A parabolic quantum dot with Rashba coupling in a magnetic field

An electron in the continuum plane has H = ½π² + ½r² + 1.5(σ_xπ_y − σ_yπ_x) − 0.25σ_z, with π = p + 0.75(−y, x) for a field B = 1.5, Pauli matrices σ and ħ = m = e = 1. Enclose E, the lowest level with J = L_z + σ_z/2 = 3/2.

Bounds, including intermediate ones, are rounded outwards (lower ones down, upper ones up). Relative gaps and percentages come from the printed numbers.

The Fock–Darwin frequencies are Ω = √(1 + 0.5625) = 1.25 and Ω ± B/2 = 2 and 0.5. With n₊ and n₋ circular quanta, L_z = n₊ − n₋ and the energy is 1.25 + 2n₊ + ½n₋ − 0.25σ_z. The coupling raises n₊ while turning ↑ to ↓, with the squared element (1.5·2)²(n₊ + 1)/1.25 = 7.2(n₊ + 1), and raises n₋ while turning ↓ to ↑, with 0.45(n₋ + 1). The sector is a chain with energies aᵢ and bonds bᵢ from i to i + 1:
i | n₊, n₋, spin | aᵢ | bᵢ²
0 | 1, 0, ↑ | 3 | 14.4
1 | 2, 0, ↓ | 5.5 | 0.45
2 | 2, 1, ↑ | 5.5 | 21.6
3 | 3, 1, ↓ | 8 | 0.9
4 | 3, 2, ↑ | 8 | 28.8
5 | 4, 2, ↓ | 10.5 | 1.35
6 | 4, 3, ↑ | 10.5 | 36
7 | 5, 3, ↓ | 13 | 1.8

Read as a gauge field, the coupling costs 2.25, and the diamagnetic inequality gives H ≥ 1 − 2.25 − 0.25 = −1.5. Completing a square on each mode instead leaves 1.25 − 0.25 − 3.6 for ↑ and 1.25 + 0.25 − 0.9 for ↓, so H ≥ −2.6.

Cutting the chain gives upper bounds. For lower bounds, Cauchy–Schwarz trades each bond b of the tail for shifts −w and −b²/w of its two sites. If the tail then stays above ε, there are at most as many levels below ε as negative pivots dᵢ = aᵢ − ε − bᵢ²/dᵢ₊₁.

Keep 3 sites, with w alternating between 2.9 and 0.19 from b₂ on. Site 3 becomes 8 − 0.19 − 21.6/2.9 ≥ 0.361, and site 4 becomes 8 − 2.9 − 0.9/0.19 ≥ 0.363. Every two sites these rise by 0.017 and 0.13. At ε = 0.189:
  d₂ = 5.311 − 2.9 ≈ 2.411
  d₁ = 5.311 − 0.45/2.411 ≈ 5.12436
  d₀ = 2.811 − 14.4/5.12436 ≈ 0.00089
With no negative pivots, E ≥ 0.189. The plain cut at ε = 0.226 has
  d₂ = 5.274
  d₁ = 5.274 − 0.45/5.274 ≈ 5.1887
  d₀ = 2.774 − 14.4/5.1887 ≈ −0.0013
With one negative pivot, E ≤ 0.226.

Keep 6 sites, with w alternating between 0.19 and 2.9 from b₅ on. Site 6 becomes 10.5 − 2.9 − 1.35/0.19 ≥ 0.494736, and site 7 becomes 13 − 0.19 − 36/2.9 ≥ 0.396206. Every two sites these rise by 0.13 and 0.017. At ε = 0.191329:
  d₅ = 10.308671 − 0.19 ≈ 10.11867
  d₄ = 7.808671 − 28.8/10.11867 ≈ 4.962447
  d₃ = 7.808671 − 0.9/4.962447 ≈ 7.6273089
  d₂ = 5.308671 − 21.6/7.6273089 ≈ 2.4767416
  d₁ = 5.308671 − 0.45/2.4767416 ≈ 5.12698067
  d₀ = 2.808671 − 14.4/5.12698067 ≈ 0.00000038
With no negative pivots, E ≥ 0.191329. The plain cut at ε = 0.191347 has
  d₅ = 10.308653
  d₄ = 7.808653 − 28.8/10.308653 ≈ 5.0148835
  d₃ = 7.808653 − 0.9/5.0148835 ≈ 7.62918722
  d₂ = 5.308653 − 21.6/7.62918722 ≈ 2.47742087
  d₁ = 5.308653 − 0.45/2.47742087 ≈ 5.127012486
  d₀ = 2.808653 − 14.4/5.127012486 ≈ −0.00000020
With one negative pivot, E ≤ 0.191347.

In exact arithmetic, with gaps relative to the oscillator energy 1.25:
sites | first w | lower | upper | relative gap | seconds
1 | 2.9 | 0.0 | 3.1 | 2.5 | 0.04
2 | 0.19 | 0.188 | 0.255 | 0.054 | 0.04
3 | 2.9 | 0.189 | 0.226 | 0.030 | 0.04
4 | 0.19 | 0.1912 | 0.1930 | 0.0014 | 0.04
5 | 2.9 | 0.19131 | 0.19194 | 5.0e-4 | 0.04
6 | 0.19 | 0.191329 | 0.191347 | 1.4e-5 | 0.04
8 | 0.19 | 0.191330087 | 0.191330186 | 7.9e-8 | 0.04

The eigenstate's weights on sites 0 to 5 are about 0.62359, 0.34161, 0.02506, 0.00930, 3.4e-4 and 9.5e-5 (uncertified). They give ⟨σ_z⟩ ≈ 0.298. Second-order perturbation theory from site 0 gives 3 − 14.4/2.5 ≈ −2.760, which is below the best lower bound by 236% of 1.25.

The lowest level at six values of J:
J | without the coupling | lower | upper
3/2 | 3 | 0.19133 | 0.19134
1/2 | 1 | −0.77423 | −0.77422
−1/2 | 1.5 | −0.48382 | −0.48381
−3/2 | 2 | −0.16043 | −0.16042
−5/2 | 2.5 | 0.18393 | 0.18394
−7/2 | 3 | 0.54315 | 0.54316
Of these, J = 1/2 is the lowest.